Zero-point energy of ³¹P³⁵Cl⁺ from local energies

The ²Π state of ³¹P³⁵Cl⁺, not rotating and with electron spin ignored, is modelled in cm⁻¹ on the whole line by

H = −2.627 d²/dx² + V, V = 45340y² − 1500y³ + 2300y⁴, y = 1 − e⁻ˣ < 1.

Here x = 1.6(r − 1.912) for a bond length r in Å, and the reduced mass 16.425 u gives the kinetic coefficient K = 2.627. V was fitted to CCSD(T)/def2-TZVPP energies from 1.72 to 2.21 Å (rms error 1 cm⁻¹ about its unrounded minimum) and made to keep a single well outside that range; the rounded numbers define H.

Enclose the lowest eigenvalue E₀, and test the spectroscopic formulas for ³¹P³⁵Cl⁺ against it. All claims are about this model, not about experiment.

Bounds, including any figure marked "at least", are rounded outwards (lower ones down, upper ones up). Slacks and percentages come from the printed numbers.

Expanding, V = 45340(x² − 1.033x³ + 0.6837x⁴ + …). Perturbation theory then gives levels Y₀₀ + ωₑ(v + ½) − ωₑxₑ(v + ½)², with ωₑ = 2√(2.627·45340) = 690.241059, ωₑxₑ = 2.562863 and Dunham's constant Y₀₀ = 0.060208.

A Morse curve D(y − η)² has levels (2v + 1)√(KD)(1 − η) − K(v + ½)². With D = 45095 and η = 0, V minus that curve is about 245y² − 1500y³ + 2300y⁴, which is at least 0 (lowest at y = 0.000). So

E₀ ≥ √(2.627·45095) − 2.627/4 ≥ 343.53.

For A = d/dx + W(y), H = K A†A + U with U = V − KW² + K(1 − y)dW/dy, so E₀ ≥ min U. A linear W repeats the Morse comparison. A term wy² in W would cancel the −1500y³ at w ≈ −2.17, and keeps U bounded below for |w| < √(2300/2.627) = 29.6. Take

W = −0.51652 + 131.41y − 2.17y²,
U ≈ 344.5132 + 0.004693y − 19.07y² − 1.771y³ + 2288y⁴.

U has minima 344.4736 at y = −0.064 and 344.4733 at y = 0.065, so E₀ ≥ 344.473. That removes 93% of the Morse bound's slack. It is still 0.067 under the best upper bound below, 344.5396662. In an uncertified grid solution the discarded K⟨A†A⟩ accounts for 3.3×10⁻⁵ cm⁻¹, and the rest is the mean of U above the bound.

From above, take φ = exp(−130.97x − 131.5e⁻ˣ). Integrating by parts, 263⟨yⁿ⁺¹⟩ = (1.06 − n)⟨yⁿ⟩ + n⟨yⁿ⁻¹⟩, so ⟨y⟩ = 0.004030, ⟨y²⟩ = 0.00380320086, ⟨y³⟩ = 1.7056×10⁻⁵ and ⟨y⁴⟩ = 4.3257×10⁻⁵. The kinetic energy is 2.627·130.97/2, and

E₀ ≤ ⟨H⟩ ≈ 172.029095 + 172.437127 − 0.025585 + 0.099490, at most 344.54013.

The local energy Hφ/φ ≈ 344.713 + 20.73y − 86.74y² − 1500y³ + 2300y⁴ has variance σ² = 0.88828. Also V ≥ 45000y², which puts E₁ above 1025. Temple's inequality, E₀ ≥ ⟨H⟩ − σ²/(E₁ − ⟨H⟩), then lowers ⟨H⟩ by 0.88828/(1025 − 344.54013) ≈ 0.001305, to E₀ ≥ 344.53882.

Now multiply φ by a polynomial F(y). Any positive ψ gives Barta's bound E₀ ≥ min Hψ/ψ, which is the factorization with W = −ψ′/ψ; a linear program chooses F for it. Temple's bound uses the F of lowest energy (Ritz's). Each slack is the distance below 344.5396662, relative to the anharmonic shift |E₀ − ωₑ/2| = 0.581.

degree ≤ | Barta | slack | Temple | slack | Ritz (upper) | time
0 | 289.28 | 9510% | 344.53882 | 0.15% | 344.54013 | 300 ms
2 | 342.71 | 315% | 344.53881 | 0.15% | 344.54007 | 500 ms
4 | 344.493 | 8.0% | 344.5396660 | 3.4×10⁻⁵% | 344.5396662 | 500 ms
6 | 344.53948 | 0.032% | 344.5396661 | 1.7×10⁻⁵% | 344.5396662 | 800 ms
8 | 344.5396585 | 0.0013% | 344.5396661 | 1.7×10⁻⁵% | 344.5396662 | 1.1 s

Barta's certificate for degree ≤ 4 is F = 1 − 0.01349y + 0.038y² + 0.75y³ + 0.311y⁴. Its local energy dips to 2884 at y = −1.609, 344.4934 at y = −0.061 and 344.4932 at y = 0.060, while φ has an rms width of 0.062 in y. Sturm's theorem shows that neither F nor (H − 344.493)(Fφ)/φ has a root with y ≤ 1.

Barta's bound passes Temple's for φ alone at degree 6. For ³¹P³⁵Cl⁺ the best enclosure is 344.5396661 ≤ E₀ ≤ 344.5396662 cm⁻¹. Hence ωₑ/2 = 345.121 is too high by at least 0.58, ωₑ/2 − ωₑxₑ/4 = 344.4798 is too low by at least 0.059 and ωₑ/2 − ωₑxₑ/4 + Y₀₀ = 344.540022 is too high by at least 0.00035.

Gaps and ratios use the printed bounds unless stated. Intermediate decimals and uncertified values are each rounded from full precision. The final lower bound is the table's at degree 6, and the worked certificates are lower rungs.